Which excitation classes a density-matrix bound needs: PH₂⁻, (8e, 6o)

The model geometry is C2v, with these bond lengths in Å: each P–H 1.45. Angle: H1–P–H2 91°. H is the Coulomb Hamiltonian of 8 electrons in the 6 natural orbitals of a ¹A₁ CASSCF/cc-pVDZ solution, with 5 inner orbitals (3 a₁, 1 b₁, 1 b₂) kept full. This finite model is defined by its integrals in double precision, and its lower bounds say nothing about the continuum.

Orbitals (C2v labels; main atomic weights):
1 (b₁): P 3pπ
2 (a₁): on P; P 3s 80%, H 1s 11%
3 (a₁): σ(P–H); P 3p 59%, H 1s 40%
4 (b₂): σ(P–H); H 1s 57%, P 3p 42%
5 (b₂): σ*(P–H); P 3p 58%, H 1s 42%
6 (a₁): σ*(P–H); H 1s 47%, P 3p 36%

The determinant Φ with occupations |222200⟩ lies at −341.8526 hartree. E is H's lowest singlet eigenvalue, in millihartree (mEh) from there, and −E will be called the correlation energy. If operators are sorted by whether each index is filled or empty in Φ, which classes tighten the lower bound?

Energy bounds are rounded outwards (lower ones down, upper ones up). The gaps and percentages that follow come from the printed numbers.

⟨H⟩ is linear in the one- and two-electron density matrices (the moments), so its minimum under conditions that every state obeys is a lower bound, here certified in interval arithmetic. The minimizing moments are called the optimum. With annihilators a, occupations n = a†a and their total N, ⟨B†B⟩ ≥ 0 for any linear combination B of monomials aa (D), a†a† (Q) or a†a (G). For aaa (T1) or a†aa (T2), the three-electron terms cancel in ⟨B†B + BB†⟩ ≥ 0. The moments are spin-invariant, and obey the sum rules ⟨X(N − 8)⟩ = ⟨XS_z⟩ = 0 for X = 1 or a†a.

Full CI (37 ¹A₁ functions) gives a state Ψ with the leading weights |222200⟩ 0.973, |221111⟩ 0.010, |222020⟩ 0.0053, |220220⟩ 0.0030, |222002⟩ 0.0027, |220202⟩ 0.0026 and occupations 1.999, 1.996, 1.977, 1.973, 0.031, 0.023. Ψ proves E ≤ −32.5281 and is numerically exact, so a lower bound's gap to that is its own slack. DQG gives E ≥ −33.621 in 0.07 s, a gap of 1.0929 mEh, or 3.4% of the correlation energy.

Write o for an annihilator on the filled orbitals 1, 2, 3 and 4, and v for one on the empty 5 and 6. The column Φ has ⟨B†B⟩, or ⟨B†B + BB†⟩, in Φ for a monomial B on distinct spin orbitals. Moments are uncertified. Barring one class of monomials from the B of DQG gives:
class | monomials | Φ | E ≥ without it | factor on the gap
oo (D) | C(8,2) = 28 | 1 | −34.430 | ×1.74
ov (D) | 8×4 = 32 | 0 | −33.763 | ×1.13
vv (D) | C(4,2) = 6 | 0 | −34.430 | ×1.74
o†o† (Q) | C(8,2) = 28 | 0 | −39.76 | ×6.62
o†v† (Q) | 8×4 = 32 | 0 | −35.36 | ×2.59
v†v† (Q) | C(4,2) = 6 | 1 | −38.65 | ×5.60
o†o (G) | 8×8 = 64 | 0 | −34.75 | ×2.03
o†v (G) | 8×4 = 32 | 0 | −37.76 | ×4.79
v†o (G) | 4×8 = 32 | 1 | −37.68 | ×4.71
v†v (G) | 4×4 = 16 | 0 | −34.74 | ×2.02

Without vv, the optimum violates D, for example on orbitals 3, 4 [σ(P–H)] and 6 [σ*(P–H)]. Take B₁ = a₃↓a₃↑, B₂ = a₄↓a₄↑ and B₃ = a₆↓a₆↑.
rounded mean of | Ψ | optimum
B₁†B₁ = n₃↑n₃↓ | 0.9829 | 0.9840
B₂†B₂ = n₄↑n₄↓ | 0.9814 | 0.9829
B₃†B₃ = n₆↑n₆↓ | 0.0065 | 0.0057
B₁†B₂ = a†₃↑a†₃↓a₄↓a₄↑ | 0.0067 | 0.0072
B₁†B₃ = a†₃↑a†₃↓a₆↓a₆↑ | −0.0514 | −0.0608
B₂†B₃ = a†₄↑a†₄↓a₆↓a₆↑ | −0.0522 | −0.0555
For B = B₁ + B₂ + 14B₃, the last column gives ⟨B†B⟩ = 0.9840 + 0.9829 + 196×0.0057 + 2×0.0072 − 28×0.0608 − 28×0.0555 = −0.1579, against 0.3509 in Ψ.

Without o†o†, the optimum violates Q, for example on orbitals 4 [σ(P–H)] and 5 [σ*(P–H)]. Take B₁ = a†₅↑a†₅↓ and B₂ = a†₄↑a†₄↓.
rounded mean of | Ψ | optimum
B₁†B₁ = (1−n₅↑)(1−n₅↓) = 1 − n₅↑ − n₅↓ + n₅↑n₅↓ | 0.979 | 0.974
B₂†B₂ = (1−n₄↑)(1−n₄↓) = 1 − n₄↑ − n₄↓ + n₄↑n₄↓ | 0.008 | 0.002
B₁†B₂ = a₅↓a₅↑a†₄↑a†₄↓ = a†₄↑a†₄↓a₅↓a₅↑ | −0.072 | −0.094
In the last column the cross term's size exceeds the Cauchy–Schwarz limit √(0.974×0.002) = 0.044. For B = B₁ + 7B₂, ⟨B†B⟩ = 0.974 + 49×0.002 − 14×0.094 = −0.244, against 0.363 in Ψ.

Without o†v, the optimum violates G, for example on orbitals 3, 4 [σ(P–H)] and 5, 6 [σ*(P–H)]. Take B₁ = a†₅↓a₄↓, B₂ = a†₄↑a₅↑ and B₃ = a†₃↑a₆↑.
rounded mean of | Ψ | optimum
B₁†B₁ = n₄↓(1−n₅↓) = n₄↓ − n₄↓n₅↓ | 0.979 | 0.981
B₂†B₂ = (1−n₄↑)n₅↑ = n₅↑ − n₄↑n₅↑ | 0.008 | 0.012
B₃†B₃ = (1−n₃↑)n₆↑ = n₆↑ − n₃↑n₆↑ | 0.005 | 0.011
B₁†B₂ = a†₄↓a₅↓a†₄↑a₅↑ = a†₄↑a†₄↓a₅↓a₅↑ | −0.072 | −0.107
B₁†B₃ = a†₄↓a₅↓a†₃↑a₆↑ = −a†₃↑a†₄↓a₆↑a₅↓ | 0.050 | 0.102
B₂†B₃ = a†₅↑a₄↑a†₃↑a₆↑ = −a†₃↑a†₅↑a₆↑a₄↑ | −0.006 | 0.000
For B = B₁ + 4B₂ − 4B₃, the last column gives ⟨B†B⟩ = 0.981 + 16×0.012 + 16×0.011 − 8×0.107 − 8×0.102 − 32×0.000 = −0.323, against 0.403 in Ψ.

Now add one three-index class to DQG. An eigenvalue is the least value of a condition's mean square over B with coefficients of norm 1, here at the DQG optimum (– if above −10⁻⁵).
class | monomials | Φ | eigenvalue | E ≥ | gap closed
ooo (T1) | C(8,3) = 56 | 1 | – | −33.621 | 0%
oov (T1) | C(8,2)×4 = 112 | 0 | −0.00085 | −33.517 | 9.5%
ovv (T1) | 8×C(4,2) = 48 | 0 | −0.00002 | −33.621 | 0%
vvv (T1) | C(4,3) = 4 | 1 | – | −33.621 | 0%
o†oo (T2) | 8×C(8,2) = 224 | 0 | −0.0011 | −33.477 | 13%
o†ov (T2) | 8×8×4 = 256 | 0 | −0.00092 | −33.294 | 30%
o†vv (T2) | 8×C(4,2) = 48 | 1 | – | −33.621 | 0%
v†oo (T2) | 4×C(8,2) = 112 | 1 | – | −33.621 | 0%
v†ov (T2) | 4×8×4 = 128 | 0 | −0.00086 | −33.420 | 18%
v†vv (T2) | 4×C(4,2) = 24 | 0 | −0.00029 | −33.594 | 2.5%

Within o†ov, the DQG optimum violates T2, for example on orbitals 3, 4 [σ(P–H)] and 5 [σ*(P–H)]. Take B₁ = a†₄↓a₅↑a₃↑ and B₂ = a†₃↓a₅↑a₄↑ (braces are anticommutators).
rounded mean of | Ψ | DQG
{B₁†, B₁} = n₃↑(1−n₄↓)n₅↑ + (1−n₃↑)n₄↓(1−n₅↑) = n₄↓ − n₃↑n₄↓ + n₃↑n₅↑ − n₄↓n₅↑ | 0.0082 | 0.0093
{B₂†, B₂} = (1−n₃↓)n₄↑n₅↑ + n₃↓(1−n₄↑)(1−n₅↑) | 0.0061 | 0.0039
{B₁†, B₂} = −[n₅↑ + (1−n₅↑)]a†₃↑a†₃↓a₄↓a₄↑ = −a†₃↑a†₃↓a₄↓a₄↑ | −0.0067 | −0.0066
In the last column the cross term's size exceeds the Cauchy–Schwarz limit √(0.0093×0.0039) = 0.0060. For B = 2B₁ + 3B₂, ⟨B†B + BB†⟩ = 4×0.0093 + 9×0.0039 − 12×0.0066 = −0.0069, against 0.0073 in Ψ. Alone, this 2×2 block gives E ≥ −33.578, closing 3.9% of the gap.

Two classes in the same B also bring their cross terms. The best six of the 21 pairs within T1 or T2:
pair | their separate shares | E ≥ | gap closed
o†ov with v†oo | 30% and 0% | −32.910 | 65%
o†oo with v†ov | 13% and 18% | −33.031 | 54%
o†ov with v†ov | 30% and 18% | −33.108 | 47%
o†oo with o†ov | 13% and 30% | −33.174 | 41%
o†ov with v†vv | 30% and 2.5% | −33.251 | 34%
o†ov with o†vv | 30% and 0% | −33.293 | 30%

Across o†ov and v†oo, the DQG optimum violates T2, for example on orbitals 2 [on P], 3, 4 [σ(P–H)] and 5, 6 [σ*(P–H)]. Take B₁ = a†₅↓a₃↑a₂↑, B₂ = a†₂↓a₆↑a₄↑ and B₃ = a†₂↓a₅↑a₂↑, with {B₁†, B₂} = 0.
rounded mean of | Ψ | DQG
{B₁†, B₁} = n₂↑n₃↑(1−n₅↓) + (1−n₂↑)(1−n₃↑)n₅↓ = n₅↓ + n₂↑n₃↑ − n₂↑n₅↓ − n₃↑n₅↓ | 0.97857 | 0.97749
{B₂†, B₂} = (1−n₂↓)n₄↑n₆↑ + n₂↓(1−n₄↑)(1−n₆↑) | 0.00821 | 0.00886
{B₃†, B₃} = n₂↑(1−n₂↓)n₅↑ + (1−n₂↑)n₂↓(1−n₅↑) | 0.00064 | 0.00066
{B₁†, B₃} = [n₂↑ + (1−n₂↑)]a†₂↓a†₃↑a₅↓a₅↑ = a†₂↓a†₃↑a₅↓a₅↑ | −0.01790 | −0.02013
{B₂†, B₃} = [(1−n₂↓) + n₂↓]a†₄↑a†₆↑a₅↑a₂↑ = a†₄↑a†₆↑a₅↑a₂↑ | 0.00130 | 0.00180
For B = B₁ − 7B₂ + 37B₃, the last column gives ⟨B†B + BB†⟩ = 0.97749 + 49×0.00886 + 1369×0.00066 − 74×0.02013 − 518×0.00180 = −0.10685, against 0.25902 in Ψ. Alone, this 3×3 block gives E ≥ −33.600, closing 1.9% of the gap.

Across o†oo and v†ov, the DQG optimum violates T2, for example on orbitals 3, 4 [σ(P–H)] and 5, 6 [σ*(P–H)]. Take B₁ = n₃↑a₄↑, B₂ = n₄↓a₄↑, B₃ = a†₄↓a₃↓a₃↑ and B₄ = a†₅↑a₆↑a₃↑, with {B₂†, B₄} = 0.
rounded mean of | Ψ | DQG
{B₁†, B₁} = n₃↑n₄↑ + n₃↑(1−n₄↑) = n₃↑ | 0.98855 | 0.98832
{B₂†, B₂} = n₄↑n₄↓ + (1−n₄↑)n₄↓ | 0.98663 | 0.98620
{B₃†, B₃} = n₃↑n₃↓(1−n₄↓) + (1−n₃↑)(1−n₃↓)n₄↓ | 0.01372 | 0.01260
{B₄†, B₄} = n₃↑(1−n₅↑)n₆↑ + (1−n₃↑)n₅↑(1−n₆↑) | 0.01214 | 0.00917
{B₁†, B₂} = n₃↑n₄↑n₄↓ + n₃↑(1−n₄↑)n₄↓ = n₃↑n₄↓ | 0.98045 | 0.98038
{B₁†, B₃} = −a†₄↓a₃↓a₃↑a†₃↑a†₄↑a₃↑ = −a†₄↑a†₄↓a₃↓a₃↑ | −0.00666 | −0.00661
{B₁†, B₄} = −a†₅↑a₆↑a₃↑a†₃↑a†₄↑a₃↑ = −a†₄↑a†₅↑a₆↑a₃↑ | −0.00537 | −0.00412
{B₂†, B₃} = a†₄↑a†₄↓a₄↓a†₄↓a₃↓a₃↑ = a†₄↑a†₄↓a₃↓a₃↑ | 0.00666 | 0.00661
{B₃†, B₄} = [n₃↑ + (1−n₃↑)]a†₃↓a†₅↑a₆↑a₄↓ = a†₃↓a†₅↑a₆↑a₄↓ | 0.00642 | 0.00695
For B = 2B₁ − 2B₂ + 3B₃ − B₄, the last column gives ⟨B†B + BB†⟩ = 4×0.98832 + 4×0.98620 + 9×0.01260 + 0.00917 − 8×0.98038 − 12×0.00661 + 4×0.00412 − 12×0.00661 − 6×0.00695 = −0.00625, against 0.01586 in Ψ. Alone, this 4×4 block gives E ≥ −33.597, closing 2.2% of the gap.

From the best pair, classes are added according to the eigenvalue that they expose at the last optimum.
added | eigenvalue | spin-adapted operators | E ≥ | gap over −E | DQG gap closed | seconds
o†ov, v†oo | −0.0011 | 140 | −32.910 | 1.2% | 65% | 0.1
v†ov | −0.00042 | 188 | −32.6835 | 0.48% | 86% | 0.2
v†vv | −0.00016 | 198 | −32.5861 | 0.18% | 95% | 0.2
o†oo | −0.00005 | 286 | −32.5545 | 0.081% | 98% | 0.3
o†vv | −0.00002 | 306 | −32.5324 | 0.013% | 99.6% | 0.3
ooo, oov, ovv, vvv | not calculated | 396 | −32.5317 | 0.011% | 99.7% | 0.3

With 35% of the operators, o†ov and v†oo bring 65% of what all of T1 and T2 bring.